A one-dimensional mixture of three Bose gases and one Fermi gas with contact repulsion

Spinless particles fill an infinite line, with ħ = 1, total density 1 and pair potentials λc δ(x − x′). We bound the ground-state energy per particle, E, at λ = 0.05, 0.2, 0.5 and 2.

Species | Density | Mass | c with A | c with B | c with C | c with D
A (boson) | 0.1 | 1 | 8 | 2 | 3 | 8
B (boson) | 0.4 | 1 | 2 | 6 | 3 | 1
C (boson) | 0.2 | 4 | 3 | 3 | 4 | 2
D (fermion) | 0.3 | 4 | 8 | 1 | 2 | –

Bounds on E and e(γ) are rounded outwards (lower ones down, upper ones up). Gaps come from the printed numbers.

A Lieb–Liniger gas of density n, inverse mass μ and coupling g has the energy density μn³e(γ)/2, with γ = g/(μn). Here e rises from γ at weak coupling to π²/3, and is enclosed from its integral equation, at the unrounded γ. The lowest state of any symmetry is bosonic, so this is a lower bound for any set of species that share μ and g. Split H into such pieces, where the μ's of those that hold a species add to at most its 1/mass, and the g's of those that hold a pair to at most its λc. The pieces' energies add to a lower bound. Like fermions never meet, so their coupling counts as ∞.

λ | Piece | n | μ | g | γ | e(γ) ≥ | Energy
0.05 | ABCD | 1 | 0.056 | 0.05 | 0.893 | 0.5855 | 0.01639
0.05 | ABC | 0.7 | 0.092 | 0.05 | 0.776 | 0.5245 | 0.00828
0.05 | ACD | 0.6 | 0.027 | 0.05 | 3.09 | 1.374 | 0.00401
0.05 | AD | 0.4 | 0.078 | 0.25 | 8.01 | 2.147 | 0.00536
0.05 | BC | 0.6 | 0.0745 | 0.05 | 1.12 | 0.6958 | 0.00560
0.05 | B | 0.4 | 0.7775 | 0.15 | 0.482 | 0.3550 | 0.00883
0.05 | D | 0.3 | 0.089 | ∞ | ∞ | 3.289 | 0.00395
So E ≥ 0.0524. Unused coupling: AD 0.05.
0.2 | ABCD | 1 | 0.099 | 0.2 | 2.02 | 1.057 | 0.0523
0.2 | ABC | 0.7 | 0.081 | 0.2 | 3.53 | 1.481 | 0.0206
0.2 | ACD | 0.6 | 0.034 | 0.2 | 9.80 | 2.296 | 0.0084
0.2 | AD | 0.4 | 0.117 | 0.91 | 19.4 | 2.710 | 0.0101
0.2 | BC | 0.6 | 0.0359 | 0.12 | 5.57 | 1.857 | 0.0072
0.2 | A | 0.1 | 0.669 | 0.09 | 1.35 | 0.7974 | 0.0003
0.2 | B | 0.4 | 0.7841 | 0.68 | 2.17 | 1.107 | 0.0278
0.2 | C | 0.2 | 0.0001 | 0.08 | 4000 | 3.286 | 1×10⁻⁶
So E ≥ 0.126. Unused coupling: AD 0.29, BC 0.08.
0.5 | ABCD | 1 | 0.15 | 0.5 | 3.33 | 1.435 | 0.1076
0.5 | ABC | 0.7 | 0.065 | 0.32 | 7.03 | 2.046 | 0.0228
0.5 | ACD | 0.6 | 0.0325 | 0.5 | 25.6 | 2.833 | 0.0099
0.5 | AB | 0.5 | 0.11 | 0.18 | 3.27 | 1.421 | 0.0098
0.5 | AD | 0.4 | 0.065 | 1.7 | 65.4 | 3.097 | 0.0064
0.5 | A | 0.1 | 0.5775 | 0.8 | 13.9 | 2.524 | 0.0007
0.5 | B | 0.4 | 0.675 | 2 | 7.41 | 2.086 | 0.0451
0.5 | C | 0.2 | 0.0025 | 0.68 | 1360 | 3.280 | 0.00003
0.5 | D | 0.3 | 0.0025 | ∞ | ∞ | 3.289 | 0.0001
So E ≥ 0.202. Unused coupling: AC 0.18, AD 1.3, BC 0.68.
2 | ABCD | 1 | 0.25 | 2 | 8.00 | 2.146 | 0.2683
2 | AB | 0.5 | 0.44 | 2 | 9.09 | 2.242 | 0.0617
2 | A | 0.1 | 0.31 | 12 | 387 | 3.256 | 0.0005
2 | B | 0.4 | 0.31 | 8 | 64.5 | 3.095 | 0.0307
So E ≥ 0.361. Unused coupling: AC 4, AD 14, BC 4, CC 6, CD 2.

From above, a group of species shares one Lieb–Liniger wavefunction, with μ averaged over its particles and g over its pairs. Groups that overlap are independent, and add the mean field λc n n′ for each two of their species. Separate domains divide the line; n is then the density inside one, and its energy is weighted by its share.

λ | Group | Domain (share) | n | μ | g | γ | e(γ) ≤ | Energy
0.05 | A | 1 (1) | 0.1 | 1 | 0.4 | 4.00 | 1.585 | 0.00079
0.05 | BC | 1 (1) | 0.6 | 0.75 | 2/9 | 0.494 | 0.3622 | 0.02934
0.05 | D | 1 (1) | 0.3 | 0.25 | ∞ | ∞ | 3.290 | 0.01110
Mean field adds 0.03100, so E ≤ 0.0723.
0.2 | AC | 1 (0.32) | 15/16 | 0.5 | 0.8 | 1.71 | 0.9438 | 0.0622
0.2 | B | 2 (0.68) | 10/17 | 1 | 1.2 | 2.04 | 1.065 | 0.0737
0.2 | D | 2 (0.68) | 15/34 | 0.25 | ∞ | ∞ | 3.290 | 0.0240
Mean field adds 0.0353, so E ≤ 0.196.
0.5 | AC | 1 (0.32) | 15/16 | 0.5 | 2 | 4.27 | 1.638 | 0.1080
0.5 | B | 2 (0.68) | 10/17 | 1 | 3 | 5.10 | 1.786 | 0.1236
0.5 | D | 2 (0.68) | 15/34 | 0.25 | ∞ | ∞ | 3.290 | 0.0240
Mean field adds 0.0882, so E ≤ 0.344.
2 | AB | 1 (0.58) | 25/29 | 1 | 9.6 | 11.1 | 2.386 | 0.4433
2 | C | 2 (0.16) | 1.25 | 0.25 | 8 | 25.6 | 2.834 | 0.1107
2 | D | 3 (0.26) | 15/13 | 0.25 | ∞ | ∞ | 3.290 | 0.1643
So E ≤ 0.719.

Method | λ = 0.05 | λ = 0.2 | λ = 0.5 | λ = 2
E ≥, pieces of one species (0.09 s per λ) | 0.0298 | 0.058 | 0.082 | 0.108
E ≥, pieces of up to two species (0.1 s) | 0.0464 | 0.108 | 0.171 | 0.265
E ≥, pieces of up to three species (0.2 s) | 0.0513 | 0.121 | 0.189 | 0.313
E ≥, pieces of up to four species (0.2 s) | 0.0524 | 0.126 | 0.202 | 0.361
E ≤, all independent | 0.0729 | 0.231 | 0.513 | 1.829
E ≤, one group | 1.0281 | 1.029 | 1.029 | 1.029
E ≤, all apart | 0.1525 | 0.335 | 0.513 | 0.750
E ≤, best grouping | 0.0723 | 0.196 | 0.344 | 0.719
best gap/upper bound | 28% | 36% | 41% | 50%